Consistent marginals for the spin-3/2 Heisenberg chain with biquadratic exchange

Each site n ∈ ℤ has a spin Sₙ of length 3/2 (ħ = 1), and

H = Σₙ [Sₙ·Sₙ₊₁ − 0.2 (Sₙ·Sₙ₊₁)²].

Bound the ground-state energy per site, e, by requiring a cluster's density matrix to look translation invariant.

Gaps and percentages come from the printed, rounded numbers.

On S₁…S₄, sharing each term equally among its copies gives

K = (1/3) (S₁·S₂ + S₂·S₃ + S₃·S₄) − (1/15) [(S₁·S₂)² + (S₂·S₃)² + (S₃·S₄)²],

whose translates add up to H. The lowest sectors of K begin at −5.165 for total spin 0 (4 multiplets), −4.763 for 1 (9) and −4.067 for 2 (11). So e ≥ −5.165 (bounds are verified and rounded outwards). Averaged over translations, the true state has the same reduced density matrix (marginal) on S₁S₂S₃ and S₂S₃S₄, and minimizing ⟨K⟩ under that condition raises the bound to −4.983. To see what matters, each row below requires one more operator to have the same mean on all its copies in the cluster. Each was picked for its gain and simplicity, from up to 13 tried at that step.

operator | copies' means in the previous optimal density matrix | e ≥ | part of the full gain so far
Sₙ·Sₙ₊₁ | −3.45, −2.17, −3.45 | −4.984 | 99.5%

The multipliers of these conditions add terms that cancel between translates. Rounded, they give the certificate

K′ = 0.25 S₁·S₂ + 0.5 S₂·S₃ + 0.25 S₃·S₄ − 0.05 (S₁·S₂)² − 0.1 (S₂·S₃)² − 0.05 (S₃·S₄)².

For total spin 0, with S₁ + S₂ of length 0, 1, 2 or 3, the matrix is [[−15/4, 11√3/16, −3√5/20, 0], [11√3/16, −623/200, 7√15/25, −3√21/100], [−3√5/20, 7√15/25, −69/40, 57√35/400], [0, −3√21/100, 57√35/400, −93/50]]. The lowest sectors of K′ begin at −4.983 for total spin 0, −4.781 for 1 and −4.406 for 2. So e ≥ −4.983. This beats the last row, because rounding has also made the shares of (Sₙ·Sₙ₊₁)² unequal.

On S₁…S₅, equal shares give −4.8618, and equal marginals on S₁…S₄ and S₂…S₅ give −4.7849.

operator | copies' means in the previous optimal density matrix | e ≥ | part of the full gain so far
Sₙ·Sₙ₊₁ | −3.18, −2.63, −2.63, −3.18 | −4.7855 | 99%

Rounded, the multipliers of these conditions give

K″ = 0.1 S₁·S₂ + 0.4 S₂·S₃ + 0.4 S₃·S₄ + 0.1 S₄·S₅ − 0.05 (S₁·S₂)² − 0.05 (S₂·S₃)² − 0.05 (S₃·S₄)² − 0.05 (S₄·S₅)².

The lowest sectors of K″ begin at −4.452 for total spin ½, −4.7855 for 3/2 and −4.277 for 5/2. So e ≥ −4.7855. The full −4.7849 uses all the conditions, in a separate certificate.

Matrix-product states of bond dimension χ give e ≤ −4.412 (χ = 2), −4.582 (χ = 4), −4.638 (χ = 8), −4.647 (χ = 16) and −4.649 (χ = 32). The best product state found has −3.713, so the correlation energy is about 0.936. The table's three lower bounds impose no condition, equal means for the terms of H, and equal marginals. The gap from the third to −4.649 is given relative to the correlation energy.

cluster | states | no condition | terms of H | marginals | gap | time
S₁S₂ | 16 | −6.5625 | −6.5625 | −6.5625 | 204% | 0.3 s
S₁S₂S₃ | 64 | −4.983 | −4.983 | −4.983 | 36% | 0.06 s
S₁…S₄ | 256 | −5.165 | −4.983 | −4.983 | 36% | 0.1 s
S₁…S₅ | 1024 | −4.8618 | −4.7854 | −4.7849 | 15% | 0.3 s
S₁…S₆ | 4096 | −4.926 | −4.7851 | −4.7849 | 15% | 4 s

Hence −4.7849 ≤ e ≤ −4.649. The lower bound comes from the marginals on S₁…S₅, by a separate certificate that is not printed. On S₁…S₆, operators outside H close 0.1% of the gap left at −4.7851.

uncertified mean | optimum on 4 spins | on 6 | trial state
Sₙ·Sₙ₊₁ | −2.979 | −2.879 | −2.809
(Sₙ·Sₙ₊₁)² | 10.016 | 9.531 | 9.203

The optimum has entropy under 0.01 bits on S₁…S₄ but 2.00 on S₁S₂S₃, a drop that no translation-invariant state can have. On S₁…S₆ the drop is 2.0 bits.

With coefficient g on O = (Sₙ·Sₙ₊₁)², equal marginals within S₁…S₅ and freshly optimized trial states with χ ≤ 16 give:

g | e ≥ | e ≤ | product state | gap | ⟨O⟩ at the optimum | in the trial state
−0.1 | −3.837 | −3.731 | −2.981 | 14% | 9.434 | 9.105
−0.2 | −4.7849 | −4.647 | −3.713 | 15% | 9.531 | 9.196
−0.3 | −5.742 | −5.570 | −4.444 | 15% | 9.607 | 9.268
−0.4 | −6.706 | −6.500 | −5.175 | 16% | 9.668 | 9.326
−0.6 | −8.649 | −8.374 | −6.638 | 16% | 9.756 | 9.416